An electron on a dipole of charges ±1 at a separation of 8, lowest π state: finding a lower bound with a short, complete proof

An electron moves around two fixed point charges on the z axis: A, of charge 1, at z = −4, and B, of charge −1, at z = 4. Its distances are a from A and b from B. E is the lowest level with angular momentum 1 about the z axis. In atomic units, without the constant Coulomb energy between A and B,
  H = −∇²/2 + V, with V = 1/b − 1/a.
A large variational calculation gives E ≈ −0.0214456 (computed), and the continuum for this symmetry starts at 0. The task is to prove a lower bound without a basis set, and to find an upper bound.

Use the prolate spheroidal coordinates λ = (a + b)/8 and μ = (a − b)/8, and let p = λ² − μ², so that λ ≥ 1, −1 ≤ μ ≤ 1 and V = μ/(2p). The lowest state is unique and has no nodes beyond those that its symmetry forces, so it is χ times a function of λ and μ, where χ = x + iy. As ∇²χ = 0, ∇²(χf) = χΔf, where Δf = ∇²f + 2∇χ·∇f/χ. Then
  |∇λ|² = (λ² − 1)/(16p), |∇μ|² = (1 − μ²)/(16p), ∇λ·∇μ = 0, Δλ = λ/(4p), Δμ = −μ/(4p).

The local energy of φ = χ exp(−S) is
  W = Hφ/φ = V + ΔS/2 − |∇S|²/2.
For any state ψ of this form, integration by parts gives ⟨ψ|H − W|ψ⟩ = ∫|∇ψ − ψ∇φ/φ|²/2 ≥ 0, so E ≥ inf W (Barta's inequality). Here S must be finite inside the region. It may have cusps, but no kink across a surface, which would add a delta function to W. To be checked by hand, the proof must be short, so allow at most 20 terms in the numerator of W minus a constant, as one fraction in λ and μ. Limits are for ε → 0⁺. Proved bounds are rounded outwards, the window comes from the printed bounds, and its percentage is rounded up.

A beam search adds simple terms to S one at a time, within that limit, with constants sized from the variational calculation. At each step it keeps up to three forms of S, judged by their gap to the computed E and the length of the numerator, and in all it tries about 120. The steps below retrace the winning form, and show in hindsight that all but the last fall short of the final bound. Each new term is compared with others that are picked afterwards, from those that do clearly worse, or from the best few of those that are too long for the search.

Start with S = αλ + βμ, for which
  W = −α²(λ² − 1)/(32p) − β²(1 − μ²)/(32p) + αλ/(8p) + (4 − β)μ/(8p).
A search over simple configurations finds a few that bound inf W from above.
  At λ = 1, μ = ε − 1 (at A), εW tends to C₁ = α/16 + β/16 − 1/4, which must not be negative.
  At λ = 1/ε + 1, μ = −1 (far away, on the axis, on the side of A), W tends to W₁ = −α²/32.
  At λ = 1, μ = −0.5 (between A and B, 2.0 from A), W is W₂ = −β²/32 + α/6 + β/12 − 1/3.
So inf W ≤ 2W₁/3 + W₂/3 + C₁/3 = −α²/48 − β²/96 + 11α/144 + 7β/144 − 7/36 = −13/192 − (6α − 11)²/1728 − (3β − 7)²/864. Whatever the coefficients, that is at most −0.067.

Some candidates for a term γf, with all the coefficients optimized (computed):
  f | terms in the numerator | best γ | inf W
  ln(1 + λ) | 8 | 1.8 | −0.025
  μ² | 7 | 0.18 | −0.071
  μ²/(5 + λ) | 24 | 1.0 | −0.072
  λμ² | 11 | no gain (meaning under about 1% of what is left to gain)
  μ⁴/λ² | 15 | 0.027 | −0.074
The winning form has f = ln(1 + λ), for which Δf = (4λ/(1 + λ) − (λ² − 1)/(1 + λ)²)/(16p), so that S = αλ + βμ + γ ln(1 + λ) and
  W = −β²(1 − μ²)/(32p) + αλ/(8p) + (4 − β)μ/(8p) + γλ/(8p(1 + λ)) − γ(λ² − 1)/(32p(1 + λ)²) − (α + γ/(1 + λ))²(λ² − 1)/(32p).
A search over simple configurations finds a few that bound inf W from above.
  At λ = 1.5, μ = −2/3 (3.3 from A), W is W₁ = −9α²/416 − 9αγ/520 − β²/104 − 9γ²/2600 + 27α/260 + 3β/65 + 99γ/2600 − 12/65.
  At λ = 3, μ = −2/3 (9.3 from A), W is W₂ = −9α²/308 − 9αγ/616 − 5β²/2464 − 9γ²/4928 + 27α/616 + 3β/308 + 45γ/4928 − 3/77.
So inf W ≤ W₁/2 + W₂/2 = −1629α²/64064 − 639αγ/40040 − 373β²/64064 − 8469γ²/3203200 + 5913α/80080 + 1119β/40040 + 75609γ/3203200 − 1119/10010, which is concave. Whatever the coefficients, that is at most −0.0243.

Some candidates for a term δf, with all the coefficients optimized (computed):
  f | terms in the numerator | best δ | inf W
  μ² | 12 | 0.22 | −0.0223
  μ⁴/λ² | 25 | 0.029 | −0.0243
  ln(2 − μ²) | 20 | −0.13 | −0.0234
  ln(1 + λ + μ) | 20 | −0.17 | −0.0243
  μ²/(5 + λ) | 29 | 1.2 | −0.0229
  ln(2 − μ) | 16 | −3.6 | −0.0218
The winning form has f = ln(2 − μ), for which Δf = (4μ/(2 − μ) − (1 − μ²)/(2 − μ)²)/(16p), so that S = αλ + βμ + γ ln(1 + λ) + δ ln(2 − μ).
The optimum has α ≈ 0.836, β ≈ 1.11, γ ≈ 1.78 and δ ≈ −3.56. To leave room to round the coefficients, aim for E ≥ −0.0219.

Round the coefficients to fractions one at a time, optimizing the rest again. Repeat with larger denominators, and keep the shortest proof found. With S = 0.835λ + 1.115μ + 1.78 ln(1 + λ) − 3.555 ln(2 − μ),
  p(V + 0.0219) = 219λ²/10000 + μ/2 − 219μ²/10000
  pΔS/2 = 167λ/1600 + 89λ/(400(1 + λ)) − 89(λ² − 1)/(1600(1 + λ)²) − 223μ/1600 − 711μ/(1600(2 − μ)) + 711(1 − μ²)/(6400(2 − μ)²)
  p|∇S|²/2 = (167/200 + 89/(50(1 + λ)))²(λ² − 1)/32 + (1 − μ²)(223/200 + 711/(200(2 − μ)))²/32
The variables separate, as p(W + 0.0219) = F + G with
  F = 167λ/1600 + 219λ²/10000 + 89λ/(400(1 + λ)) − 89(λ² − 1)/(1600(1 + λ)²) − (167/200 + 89/(50(1 + λ)))²(λ² − 1)/32
  G = 577μ/1600 − 219μ²/10000 − 711μ/(1600(2 − μ)) + 711(1 − μ²)/(6400(2 − μ)²) − (1 − μ²)(223/200 + 711/(200(2 − μ)))²/32
Numerically, F is lowest near λ = 1.70, at 0.234524, and G near μ = −0.48, at −0.234434. As p > 0, it is enough to prove F ≥ 0.2345 and G ≥ −0.2345.
Clearing the denominators of F,
  N = 1280000(1 + λ)(F − 0.2345) = 44569 − 51807λ + 14839λ² + 143λ³
Put λ = 1 + w, with w ≥ 0. Then
  N = 7744 − 21700w + 15268w² + 143w³
Rounding each coefficient down gives N ≥ Q, where
  Q = 7740 − 21700w + 15200w² + 143w³
    Its terms come closest to cancelling near w = 0.71, so try simple squares, including some that are small there, and choose among them by linear programming:
    = 2(450 + w)(5 − 7w)²/3 + 60(2 − 3w)² + 10w/3 + 20w²/3 + 331w³/3
Clearing the denominators of G,
  M = 1280000(2 − μ)²(0.2345 + G) = 4191 + 24182μ + 57152μ² + 57706μ³ + 21697μ⁴
Put μ = 2v − 1, with 0 ≤ v ≤ 1. Then
  M = 1152 − 7584v + 56864v² − 232656v³ + 347152v⁴
Rounding each coefficient down gives M ≥ 10R, where
  R = 115 − 759v + 5680v² − 23300v³ + 34700v⁴
    Its terms come closest to cancelling near v = 0.34, so try simple squares, including some that are small there, and choose among them by linear programming:
    = 3500v²(1 − 3v)² + 97(1 − 3v)²(1 − v)² + 18 + 17v + 46v² + 28v³ + 2327v⁴
In the final forms, every term is a product of squares and of factors that are nonnegative in the allowed ranges, so W ≥ −0.0219 everywhere, and E ≥ −0.0219.

For an upper bound, try ψ = χP exp(−S), with S = αλ and P a polynomial. With the parameters optimized (computed), a constant polynomial gives 0.000000. Add up to three more terms, one at a time, for as long as each closes at least 5% of the gap to the computed E and leaves the working short.
For the first of them, 10 candidates are tried. The best, and a few of those that do clearly worse, would give:
  λμ: −0.003824
  λ²: 0.000000
  λ³: 0.000000
  μ: −0.006832
  μ⁴: 0.000000
Keep μ.
The other nine are tried for the next term, and are listed in the same way:
  μ²: −0.018140
  μ³: −0.006832
  λ²: −0.006848
  λμ²: −0.016090
Keep μ².
The other eight are tried for the next term, and are listed in the same way:
  μ³: −0.020857
  λμ: −0.018140
  λ²: −0.018148
  λ³: −0.018168
Keep μ³.

Take S = 7λ/5 and P = 2 − 6μ + 10μ² − 7μ³. By the variational principle E ≤ ⟨WP² + |∇P|²/2⟩/⟨P²⟩, where ⟨X⟩ is the mean of X with weight |χ|² exp(−2S). Here
  W = V + ΔS/2 − |∇S|²/2 = (49 + 140λ + 400μ − 49λ²)/(800p)
  P² = 4 − 24μ + 76μ² − 148μ³ + 184μ⁴ − 140μ⁵ + 49μ⁶
  |∇P|²/2 = (36 − 240μ + 616μ² − 600μ³ − 211μ⁴ + 840μ⁵ − 441μ⁶)/(32p)
The volume element times |χ|² is proportional to (1 − μ²)(λ² − 1)(λ² − μ²), with μ from −1 to 1 and λ from 1 to ∞. Every integrand is then a polynomial times exp(−kλ), and the integrals Aₙ of λⁿ exp(−kλ) obey Aₙ = A₀ + nAₙ₋₁/k.
With the exact means, ⟨P²⟩ ≈ 34.3194 and ⟨WP² + |∇P|²/2⟩ ≈ −0.715326, which proves E ≤ −0.020843.

Together, −0.0219 ≤ E ≤ −0.020843, a window of 0.001057. The continuum for this symmetry starts at 0, so the state is bound, and the window is at most 5.1% of its binding energy.